A Delsarte–Yudin test of the harmonic frame {0, 1, 2, 4, 12, 17} modulo 21 as a ground state of exp(−4r²) on ℂP⁵

N = 21 pure states of a system with 6 levels act as classical particles. Unit vectors x and y have the distance r = √(1 − |⟨x,y⟩|²). The energy E sums exp(−4r²) over all 210 pairs, and E₀ is its minimum. The candidate is the states with amplitudes ω^(ja)/√6, where ω = exp(2πi/21), a runs over 0, 1, 2, 4, 12, 17, and j = 0, …, 20.

Bounds are rounded outwards (lower ones down, upper ones up). Unlike other decimals, differences from a bound (also as percentages) use its printed value, and shares of the slack are rounded so that they add up.

Among the a, the differences 1, 2, …, 10 modulo 21 occur 2, 2, 1, 2, 2, 1, 0, 2, 1, 2 times. So |Σ ω^(ja)|² = 7, 7, 1, 7, 7, 1, 0, 7, 1, 7 for j = 1, …, 10, and dividing by 36 gives the squared overlaps.

With t = |⟨x,y⟩|², a pair has f(t) = exp(4t − 4). The zonal polynomials of ℂP⁵ are P₁ = (6t − 1)/5, P₂ = (28t² − 14t + 1)/15, P₃ = (120t³ − 108t² + 24t − 1)/35, P₄ = (495t⁴ − 660t³ + 270t² − 36t + 1)/70, … Decimals are calculated from unrounded values, and then rounded.
t | partners n | f | P₁ | P₂ | P₃ | P₄
0 | 2 | 0.018316 | −1/5 | 1/15 | −1/35 | 1/70
1/36 | 6 | 0.020468 | −1/6 | 41/972 | −23/1944 | 1037/373248
7/36 | 12 | 0.039866 | 1/30 | −43/972 | 181/13608 | 0.00091176
So E/N = ½ Σ n f = 0.31892. The candidate's structure factors S_k = 1 + Σ n P_k are S₁ = 0, S₂ = 77/90, S₃ = 557/540, S₄ = 21901/20736, so it's a 1-design. Any configuration's S_k are sums of squares, and for h = Σ c_k P_k,
2E/N = 21c₀ − h(1) + Σ n (f − h) + Σ_(k≥1) c_k S_k.
A bound needs h ≤ f and c₁, c₂, … ≥ 0.

Interpolating f at its own 0, 1/36, 1/36, 7/36, 7/36 gives Newton coefficients 0.018316, 0.077488, 0.15784, 0.25334, 0.28163, and h = 0.043028 + 0.19171 P₁ + 0.26572 P₂ + 0.16288 P₃ + 0.039826 P₄. It proves E₀/N ≥ 0.1002, and misses the candidate by (c₂S₂ + c₃S₃ + c₄S₄)/2 ≈ 0.219.

With S₁ = 0 the 20 partners have the mean t = 1/8, so Jensen's inequality suggests a tangent there. At t = 1/8, f = 0.030197 and f′ = 0.12079, so the tangent is h = 0.03523 + 0.10066 P₁. The slack f − h = (t − 1/8)² f⁽²⁾(ξ)/2 is nonnegative, like every derivative of f. Hence E₀/N ≥ (21c₀ − h(1))/2 ≈ (21 × 0.03523 − 0.13589)/2, and
0.3019 ≤ E₀/N ≤ 0.3190.

These bounds differ by 0.0171, which is 15% of the 0.116 saved over random positions. Of the slack, 19.0% comes from t = 0, 35.7% from t = 1/36 and 45.3% from t = 7/36. The candidate is not a ground state: numerical descent reaches a verified E/N ≤ 0.3021, which is below the candidate's E/N by 0.0168, or 98% of the gap. So 0.3019 ≤ E₀/N ≤ 0.3021.